When do the charges 1 and −3 bind the state (1,0,2)?

An electron in ℝ³ has H = −½Δ − 1/r_A + 3/r_B in atomic units, with A and B fixed R apart. In ξ = (r_A+r_B)/R and η = (r_B−r_A)/R, that state has axial angular momentum m = 2, one node in ξ and no node in η. We enclose the critical distance R* beyond which its energy E is negative.

Bounds are rounded outwards (lower ones down, upper ones up). Gaps and percentages come from the printed bounds, and the last table's shares are rounded down.

Far apart it is A's n = 4 parabolic state with n₁ = 1 and n₂ = 0, and E ≈ −1/32 + 3/R − 18/R², whose first two terms cancel at R = 96. By scaling, a level once bound stays so as R grows. At zero energy, 2r_Ar_B·H splits into X = −∂(ξ²−1)∂ + 4/(ξ²−1) + 2Rξ and Y = −∂(1−η²)∂ + 4/(1−η²) − 4Rη. The state is bound exactly when X's second eigenvalue α and Y's lowest β have α + β < 0.
Put κ² = 4R and x = κ(ξ−1). Expand in Laguerre functions, f = x e^(−x/2) Σ cₖLₖ⁽²⁾(x), whose squared norms go as the binomials C(k+2,2). X is the diagonal κ(2k+3) + κ²/2 + ¼, plus D†D with D = x d/dx + ½, minus 2κ/(x+2κ). D†D is a sum of squares, Σ ¼C(k+2,2)[k·cₖ₋₁ − (k+3)cₖ₊₁]². The last term is −1 plus more squares, since f²x/(x+2κ) is the minimum of (f−d)² + xd²/(2κ) over a second series d with coefficients dₖ. On series Σ (2l+1)uₗPₗ⁽²⁾(η) of associated Legendre functions, Y has the form Σ C(l+2,4)[(2l+1)(l²+l−4R)uₗ² + 4R(l+3)(uₗ−uₗ₊₁)²]. Dropping squares lowers every eigenvalue, setting coefficients to zero raises it, and the negative pivots of Gaussian elimination count a form's negative eigenvalues. Forms are shown rounded, but their pivots come from the exact ones.

Take κ = 18.5, so R = 85.5625, and drop the squares that reach k ≥ 4 or l ≥ 13. X − 265 leaves a tail ≥ 108 and
−39.13c₀² − 6.375c₁² + 209.3c₂² + 718.8c₃² + 0.25(3c₁)² + 0.75(c₀ − 4c₂)² + 1.5(2c₁ − 5c₃)² + (c₀ − d₀)² + 3(c₁ − d₁)² + 6(c₂ − d₂)² + 10(c₃ − d₃)² + 0.08108(d₀ − d₁)² + 0.3243(d₁ − d₂)² + 0.8108(d₂ − d₃)²,
with the pivots 1.08 (d₀), −38.3 (c₀), 3.40 (d₁), 2.23 (c₁), 7.07 (d₂), 222 (c₂), 10.7 (d₃), 655 (c₃), so α ≥ 265. Y + 265 leaves a tail ≥ 104 and this matrix:
l | diagonal | to l+1 | pivot
2 | 1355 | −1711 | 1355
3 | 9695 | −10268 | 7534
4 | 38475 | −35936 | 24482
5 | 113575 | −95830 | 60825
6 | 279370 | −215618 | 128390
7 | 606690 | −431235 | 244584
8 | 1203090 | −790598 | 442763
9 | 2225850 | −1355310 | 814160
10 | 3898125 | −2.202×10⁶ | 1.64×10⁶
11 | 6528665 | −3.426×10⁶ | 3.57×10⁶
12 | 5.397×10⁶ | – | 2.11×10⁶
With no negative pivot, β ≥ −265, so R* ≥ 85.5625.

Take κ = 19, so R = 90.25, and zero the coefficients with k ≥ 4 or l ≥ 13. X − 280 leaves the form
−43.25c₀² − 15.75c₁² + 196.5c₂² + 707.5c₃² + 0.25(3c₁)² + 0.75(c₀ − 4c₂)² + 1.5(2c₁ − 5c₃)² + 2.5(3c₂)² + 3.75(4c₃)² + (c₀ − d₀)² + 3(c₁ − d₁)² + 6(c₂ − d₂)² + 10(c₃ − d₃)² + 0.07895(d₀ − d₁)² + 0.3158(d₁ − d₂)² + 0.7895(d₂ − d₃)² + 1.579d₃²,
with the pivots 1.08 (d₀), −42.4 (c₀), 3.39 (d₁), −7.16 (c₁), 7.09 (d₂), 232 (c₂), 12.3 (d₃), 838 (c₃), so α < 280. Y + 280 leaves this matrix:
l | diagonal | to l+1 | pivot
2 | 1430 | −1805 | 1430
3 | 10220 | −10830 | 7942
4 | 40500 | −37905 | 25731
5 | 119350 | −101080 | 63512
6 | 293020 | −227430 | 132149
7 | 635040 | −454860 | 243630
8 | 1256640 | −833910 | 407413
9 | 2319900 | −1429560 | 613017
10 | 4054050 | −2323035 | 720306
11 | 6775340 | −3613610 | −716606
12 | 10910900 | – | 2.91×10⁷
With one negative pivot, β < −280, so R* < 90.25.

With R tuned, longer cuts close in on R*:
Laguerre terms | Legendre terms | R* ≥ | R* < | gap/R* | time
3 | 2 | 35.4 | none | – | 20 ms
3 | 5 | 54 | 129 | 86% | 20 ms
3 | 8 | 76.8 | 90.0 | 15% | 20 ms
3 | 11 | 85.3 | 87.7 | 2.7% | 20 ms
4 | 11 | 87.22 | 87.54 | 0.37% | 30 ms
4 | 14 | 87.4728 | 87.4817 | 0.010% | 40 ms
6 | 14 | 87.4798 | 87.4813 | 0.0017% | 40 ms
6 | 17 | 87.480988 | 87.481019 | 3.5×10⁻⁵% | 50 ms
The estimate 96 was 9.7% too large.

Past 87.5, separation at E < 0 encloses the energy:
R | E | share of −1/32, at least | large-R series
96 | [−0.00362, −0.00245] | 7.8% | −0.00195
110 | [−0.00579, −0.00578] | 18% | −0.00546
140 | [−0.0109, −0.0108] | 34% | −0.0107
170 | [−0.0144, −0.0143] | 45% | −0.0142
260 | [−0.0200, −0.0199] | 63% | −0.0200
440 | [−0.0246, −0.0245] | 78% | −0.0245